Anticommutation bounds for the Γ model on a hexagonal prism

With Pauli matrices X, Y, Z on 12 sites, H is the sum of
YᵢZⱼ + ZᵢYⱼ on i–j = 1–6, 2–3, 4–5, 7–12, 8–9, 10–11
XᵢZⱼ + ZᵢXⱼ on i–j = 1–7, 2–8, 3–9, 4–10, 5–6, 11–12
XᵢYⱼ + YᵢXⱼ on i–j = 1–2, 3–4, 5–11, 6–12, 7–8, 9–10
Bound its lowest eigenvalue E₀.

Bounds, including those on the stars' eigenvalues, are rounded outwards (lower ones down, upper ones up). Percentages come from the printed bounds.

The 36 terms alone give E₀ ≥ −36×1 = −36. If strings P anticommute in pairs, (Σ cP)² = Σ c². Split H into such groups, and add up their minima:
  Y₁Z₆ + Z₅X₆ + Y₆X₁₂ ≥ −√3
  Z₁Y₆ + X₁Z₇ + Y₁X₂ ≥ −√3
  Y₂Z₃ + X₃Z₉ + Y₃X₄ ≥ −√3
  Z₂Y₃ + X₂Z₈ + X₁Y₂ ≥ −√3
  Y₄Z₅ + X₅Z₆ + Y₅X₁₁ ≥ −√3
  Z₄Y₅ + X₄Z₁₀ + X₃Y₄ ≥ −√3
  Y₇Z₁₂ + Z₁₁X₁₂ + X₆Y₁₂ ≥ −√3
  Z₇Y₁₂ + Z₁X₇ + Y₇X₈ ≥ −√3
  Y₈Z₉ + Z₃X₉ + Y₉X₁₀ ≥ −√3
  Z₈Y₉ + Z₂X₈ + X₇Y₈ ≥ −√3
  Y₁₀Z₁₁ + X₁₁Z₁₂ + X₅Y₁₁ ≥ −√3
  Z₁₀Y₁₁ + Z₄X₁₀ + X₉Y₁₀ ≥ −√3
So E₀ ≥ −12×√3 ≥ −20.785.

Or split H into stars, each with half of each of one site's bonds. Their lowest eigenvalues are at least −1.708 for {1…12}, so E₀ ≥ −20.496.

From above, take a stabilizer state with X₃Z₉ = Z₃X₉ = X₄Z₁₀ = Z₄X₁₀ = X₁Y₂ = Y₁X₂ = X₅Y₁₁ = Y₅X₁₁ = X₆Y₁₂ = Y₆X₁₂ = X₇Y₈ = Y₇X₈ = −1. The other 24 terms average 0, as each anticommutes with one of these (Y₁Z₆ with X₁Y₂, Z₁Y₆ with X₁Y₂, Y₂Z₃ with X₃Z₉, Z₂Y₃ with X₃Z₉, Y₄Z₅ with X₄Z₁₀, Z₄Y₅ with X₄Z₁₀, Y₇Z₁₂ with X₆Y₁₂, Z₇Y₁₂ with Y₆X₁₂, …). So E₀ ≤ −12×1 = −12.

A Lanczos vector on 4096 states certifies E₀ ≤ −16.99813. Relative to that upper bound, the groups are 22% off, the stars 21% and the stabilizer state 29%. A moment bound minimizes ⟨H⟩ requiring only ⟨O†O⟩ ≥ 0, for O in the span of 1 and:
  the 36 single Paulis (162 moments after symmetry): E₀ ≥ −34.912, 105% off
  the 36 terms, knowing only which anticommute (Lovász): E₀ ≥ −20.785, 22% off
  the terms, with their true products (153 moments): E₀ ≥ −20.785, 22% off
  + all strings on a site or bond (2484 moments, 13 s): E₀ ≥ −18.454, 8.6% off
  + products of touching terms (4835 moments, 57 s): E₀ ≥ −17.719, 4.2% off

Uncertified means of each type of term:
term | Lovász | last relaxation | a ground state
YZ | −0.577 | −0.496 | −0.455
ZY | −0.577 | −0.438 | −0.363
XZ | −0.577 | −0.494 | −0.503
ZX | −0.577 | −0.494 | −0.503
XY | −0.577 | −0.516 | −0.505
YX | −0.577 | −0.516 | −0.505